Lower bounds from smaller clusters, for d π⁺ p̄ μ⁻

Four point charges move in continuous three-dimensional space, with H = Σ pᵢ²/2mᵢ + Σᵢ<ⱼ qᵢqⱼ/rᵢⱼ and ħ = 1. Particles 1 to 4 are d, p̄, π⁺, μ⁻, with charges +1, −1, +1, −1 and masses 17.75, 8.88, 1.321, 1 in muon masses, so that energies are in muonic hartree. Only Coulomb forces act, and nothing decays. E is the bottom of the spectrum, at zero total momentum. Labels such as 12 name groups of particles. Bound E by splitting H.

Bounds are rounded outwards (lower ones down, upper ones up), with the hydrogen molecules' inverse masses and each ν in the sums over pairs rounded down. Gaps, and percentages of them, come from the printed numbers.

If H is split into pieces, E is at least the sum of their ground energies. An attraction −g/r with kinetic energy νk²/2, where the momentum k is conjugate to the separation, has the ground energy −g²/(2ν). An isolated pair has ν = 1/mᵢ + 1/mⱼ:
attracting pairs | g | ν | energy alone
12 | 1 | 1/17.75 + 1/8.88 | −2.959
14 | 1 | 1/17.75 + 1 | −0.4733
23 | 1 | 1/8.88 + 1/1.321 | −0.5750
34 | 1 | 1/1.321 + 1 | −0.2846

Drop the repulsions (13, 24) and divide each particle's kinetic energy equally among its attractions. Rounded down, the pairs get ν₁₂ = 0.08447; ν₁₄ = 0.5281; ν₂₃ = 0.4348; ν₃₄ = 0.8785, so E ≥ −½[1/0.08447 + 1/0.5281 + 1/0.4348 + 1/0.8785] ≥ −8.586. Better, particle 1 gives all to 12; 2 gives all to 12; 3 gives 0.77 to 23 and 0.23 to 34; 4 gives 0.59 to 14 and 0.41 to 34. Then ν₁₂ = 0.1689; ν₁₄ = 0.59; ν₂₃ = 0.5828; ν₃₄ = 0.5841, and E ≥ −½[1/0.1689 + 1/0.59 + 1/0.5828 + 1/0.5841] ≥ −5.522.

At zero total momentum p₁ can be eliminated, and any combination Σcₙpₙ with cⱼ − cᵢ = 1 (and c₁ = 0) is conjugate to the separation of i and j. A semidefinite program picks
k₁₂ = p₂ + 0.45p₃ + 0.31p₄, ν₁₂ = 0.1674
k₁₄ = 0.02p₂ + 0.17p₃ + p₄, ν₁₄ = 0.725
k₂₃ = −0.04p₂ + 0.96p₃ + 0.2p₄, ν₂₃ = 0.645
k₃₄ = −0.01p₂ − 0.43p₃ + 0.57p₄, ν₃₄ = 0.871
To three decimals, Σνk² is 0.169p₂² + 0.81p₃² + 1.05p₄² + 0.114p₂·p₃ + 0.113p₂·p₄ + 0.114p₃·p₄, and twice the kinetic energy is 0.169p₂² + 0.813p₃² + 1.056p₄² + 0.113p₂·p₃ + 0.113p₂·p₄ + 0.113p₃·p₄. Unrounded, the latter minus the former is positive semidefinite. So E ≥ −½[1/0.1674 + 1/0.725 + 1/0.645 + 1/0.871] ≥ −5.026.

A triple can also keep part of a repulsion. Each takes a positive part of the kinetic form, which fixes its three ν (rounded here, with their shares of the isolated values; the rest of each is spent in triples that lack that pair). Its energy is at least inf (hφ)/φ for its Hamiltonian h and any φ > 0 (Barta). Here log φ is a polynomial of 255 terms in compactified distances, and Bernstein expansions verify the infimum. With optimized shares:
124: potential −0.49/r₁₂ − 0.89/r₁₄ + 0.87/r₂₄, with ν₁₂ = 0.08279 (49%), ν₁₄ = 0.29735 (28%), ν₂₄ = 0.16098 (14%). Its pair 12 alone would have −1.450, and the triple is above −1.4574.
123: potential −0.51/r₁₂ − 0.88/r₂₃ + 0.89/r₁₃, with ν₁₂ = 0.08616 (51%), ν₂₃ = 0.28143 (32%), ν₁₃ = 0.08878 (11%). Its pair 12 alone would have −1.509, and the triple is above −1.5122.
234: potential −0.12/r₂₃ − 0.49/r₃₄ + 0.13/r₂₄, with ν₂₃ = 0.2935 (34%), ν₃₄ = 0.8609 (49%), ν₂₄ = 0.2138 (19%). Its pair 34 alone would have −0.1394, and the triple is above −0.1398.
134: potential −0.11/r₁₄ − 0.51/r₃₄ + 0.11/r₁₃, with ν₁₄ = 0.4564 (43%), ν₃₄ = 0.8961 (51%), ν₁₃ = 0.1338 (16%). Its pair 34 alone would have −0.1451, and the triple is above −0.1458.
So E ≥ −1.4574 − 1.5122 − 0.1398 − 0.1458 ≥ −3.256.

Alternatively, keep all six forces. At each distance R of its nuclei, a hydrogen molecule's electrons lie above the clamped curve W(R), which includes 1/R and is bounded below separately. Let −ε(s) be the resulting lower bound on the nuclear motion sk²/2 + W, so that ε(0) = 1.1746. Let 2 and 4 play the molecule's electrons, with an inverse mass of at least a = 0.1126, and keep only the relative motion of 1 and 3, whose inverse masses, rounded down, add up to ν = 0.81333. Scaling gives s = ν/a ≥ 7.2, and E ≥ −ε/a = −1.0118/0.1126 ≥ −8.986. Better, give a share θ of the whole potential to this molecule, with a = 0.1126, and the rest to a second, of opposite charges, in which 1 and 3 play the electrons, with inverse mass b = 0.05633. What is left lets the nuclei vibrate with s = (0.81333 − 2b)/a ≥ 6.2 and (1.1126 − 2a)/b ≥ 15. So E ≥ −1.0118θ²/a − 1.0118(1 − θ)²/b, whose maximum, near θ = 0.667, is at least −5.990. The value ε = 1.0118 isn't set by the well, but is all that is proved about W beyond R = 170.

From above, the separately calculated fragments 12 + 34 give E ≤ −3.244, which 200 correlated Gaussians don't improve. Relative to that energy:
pieces | E ≥ | gap | seconds
pairs, equal shares | −8.586 | 165% | –
pairs, tuned shares | −5.522 | 70% | –
pairs, mixed momenta | −5.026 | 55% | 0.06
triples | −3.256 | 0.37% | 65
one hydrogen molecule | −8.986 | 177% | –
two hydrogen molecules | −5.990 | 85% | –
Thus −3.256 ≤ E ≤ −3.244, from the row for triples. Triples close 99% of the gap that pairs leave.

The rest is uncertified. The triples' own trial energies add up to −3.244, so all of their gap could come from bounding them, and not from the splitting. With the repulsions dropped, the best triples would give about −4.94. The last column is the loss, relative to |E|, of the best splitting without that triple and its copies.
triple | loss without it
124 | 11%
123 | 14%
234 | under 0.5%
134 | under 0.5%